A band-filling lower bound for the Kondo lattice model on the square lattice at n = 1

Spin-½ electrons move on an infinite two-dimensional lattice. Each site i also has a localized spin ½, labelled i′. The bond vectors, in the lattice basis, are (1,0), (0,1). Each site has four bonds.

  H = −Σ_bonds t T_ij + Σ_sites J_K S_i·S_i′,

with T_ij = Σ_σ (c†_iσ c_jσ + h.c.), n_i = n_i↑ + n_i↓ and S_i the spin at i. Here t = 1 and J_K = 1.5. There is n = 1 electron per site, and e is the ground-state energy per site. How well does Pauli's principle for composite fermions bound e?

Bounds are rounded outwards (lower ones down, upper ones up). Gaps and percentages come from the printed numbers.

All sites are equivalent, so a ground state averaged over lattice symmetries and spin rotations has ⟨n_iσ⟩ = 1/2. Let F_i = (S_i′·σ)c_i, with σ the Pauli matrices, and y = S_i·S_i′. Summed over spin, c†F = 2y and F†F = (3/4)n_i − 2y. The mean anticommutators are 1 for c and 3/4 − 2⟨y⟩ for F, with no cross term, and ⟨y⟩ ≥ −3/4 makes the latter at most 9/4. For any μ and λ, H − (μ − 3λ/4)N is a quadratic form in (c, F), and each level ε of the hopping matrix gives it the block [[ε − μ, 0.375 + λ/2], [0.375 + λ/2, λ]]. Since 0 ≤ A†A ≤ {A, A†} for any sum A of these operators, the matching block of occupations lies between 0 and diag(1, 9/4). Its least energy f is the sum of the negative eigenvalues of that diagonal matrix times the form's block. They solve E² − τE + D = 0, with τ the product's trace and D its determinant. With both spins,
  e ≥ μ − 0.75λ + 2 avg f(ε),
where avg is the mean over the levels.

The band is ε = −2 cos k₁ − 2 cos k₂. Let w sum the products of t over the walks of j steps from the origin to each site. By j:
    1: 1 on (−1,0), (0,−1), (0,1), (1,0). Σw² = 4.
    2: 4 on (0,0); 2 on (−1,−1), (−1,1), (1,−1), (1,1); 1 on (−2,0), (0,−2), (0,2), (2,0). Σw² = 36.
    3: 9 on (−1,0), (0,−1), (0,1), (1,0); 3 on (−2,−1), (−2,1), (−1,−2), (−1,2), (1,−2), (1,2), (2,−1), (2,1); 1 on (−3,0), (0,−3), (0,3), (3,0). Σw² = 400.
    4: 36 on (0,0); 24 on 4 sites; 16 on 4 sites; 6 on 4 sites; 4 on 8 sites; 1 on 4 sites. Σw² = 4900.
    5: 100 on 4 sites; 50 on 8 sites; 25 on 4 sites; 10 on 8 sites; 5 on 8 sites; 1 on 4 sites. Σw² = 63504.
    6: 400 on (0,0); 300 on 4 sites; 225 on 4 sites; 120 on 4 sites; 90 on 8 sites; 36 on 4 sites; 20 on 4 sites; 15 on 8 sites; 6 on 8 sites; 1 on 4 sites. Σw² = 853776.
The moment M_j = avg ε^j is (−1)^j w at the start, and M_2j = Σw². So M_2 = 4, M_4 = 36, M_6 = 400 and M_8 = 4900, and odd ones vanish.

A site's |t| add up to 4, so x = ε/4 lies in [−1, 1], and any polynomial p(x) ≤ f there gives a bound. It suffices that p ≤ 0, p ≤ τ and p² − τp + D ≥ 0, which exact root isolation confirms. The mean of x^j is M_j/4^j, shown rounded where it is long.
  μ = −0.2, λ = 0.1: τ = ε + 0.425, D = 0.225ε − 2313/6400, p = −1.818x² + 1.982x − 0.541, and −0.275 + 2(−0.541 − 1.818 × 0.25) gives e ≥ −2.2660.
  μ = −0.2, λ = 0.1: τ = ε + 0.425, D = 0.225ε − 2313/6400, p = 0.975x⁴ − 0.085x³ − 2.476x² + 2.034x − 0.449, and −0.275 + 2(−0.449 − 2.476 × 0.25 + 0.975 × 0.14063) gives e ≥ −2.1368.
  μ = −0.2, λ = 0.1: τ = ε + 0.425, D = 0.225ε − 2313/6400, p = −0.857x⁶ + 0.186x⁵ + 2x⁴ − 0.271x³ − 2.685x² + 2.048x − 0.439, and −0.275 + 2(−0.439 − 2.685 × 0.25 + 2 × 0.14063 − 0.857 × 25/256) gives e ≥ −2.1004.
For the last, with each entry rounded from its exact value:
ε | τ | D | roots | f | p
−4 | −3.575 | −1.261 | −3.899, 0.324 | −3.899 | −3.944
−3 | −2.575 | −1.036 | −2.929, 0.354 | −2.929 | −2.935
−2 | −1.575 | −0.811 | −1.984, 0.409 | −1.984 | −1.995
−1 | −0.575 | −0.586 | −1.105, 0.530 | −1.105 | −1.107
0 | 0.425 | −0.361 | −0.425, 0.850 | −0.425 | −0.439
1 | 1.425 | −0.136 | −0.090, 1.515 | −0.090 | −0.091
2 | 2.425 | 0.089 | 0.037, 2.388 | 0 | −0.003
3 | 3.425 | 0.314 | 0.094, 3.331 | 0 | −0.003
4 | 4.425 | 0.539 | 0.125, 4.300 | 0 | −0.018

Upper bounds come from trial states. Uncorrelated sites, filled at random so as to minimize just the on-site terms, have energy −1.125. A Fermi sea among frozen local spins (hardly any net spin) gives e ≤ −1.7090. Separate strips holding 4/5 of the bonds, in matrix-product states of bond dimension 120, give e ≤ −1.7484. A gap is the distance from a lower bound to −1.7484, relative to the energy −1.125 + 1.7484 = 0.6234 gained over the uncorrelated sites.

Higher degrees use longer walks:
highest degree allowed | μ | λ | lower bound | gap | seconds
2 | −0.2 | 0.1 | −2.2660 | 83% | 0.2
4 | −0.2 | 0.1 | −2.1368 | 62% | 0.2
6 | −0.2 | 0.1 | −2.1004 | 56% | 0.2
8 | −0.11 | 0.05 | −2.0867 | 54% | 0.2
12 | −0.12 | 0.06 | −2.0793 | 53% | 0.3
16 | −0.11 | 0.06 | −2.0785 | 53% | 0.4
24 | −0.11 | 0.06 | −2.0780 | 53% | 0.8

Bounding the two parts of H separately gives −1.6374 for the free band (at degree 24) and −1.125 for the on-site term, or −2.7624 together, a gap of 163%. The table's last row closes 67% of that. With λ = 0, which leaves out the identity for F†F, degree 24 gives −2.1036 in place of −2.0780.

Anderson's bound instead spreads one cell of H over equivalent terms of an operator h on the sites 00 01 02 11, numbered from 1, and takes its lowest level over all particle numbers. Sites are named by position, so 10 is the site at (1,0). The best weights round to
  h = −2(T_12 + T_23 + T_24)/3 + 1.5 S_2·S_2′.
With 0, 1, 2, … electrons the lowest levels are about 0.00, −1.85, −2.438, −2.438, −2.438, −2.438, −2.438, −1.85, 0.00. The proved minimum gives e ≥ −2.4378.
Below, n varies, and new upper bounds are from mean-field states.
n | separate parts | degree 24 | cluster | upper bound
1/4 | −1.1017 | −0.9368 | −1.1699 | −0.8317
1/2 | −1.8832 | −1.5322 | −2.0497 | −1.3398
3/4 | −2.4136 | −1.9010 | −2.3504 | −1.5908
1 | −2.7624 | −2.0780 | −2.4378 | −1.7484
The cluster never beats the degree-24 bound here.

Result: −2.0780 ≤ e ≤ −1.7484, a gap of 53%. The lower bound comes from band filling at degree 24, by a separate certificate that is not shown. The best mean-field energy found, −1.7090, is too high by 0.0394 to 0.3690.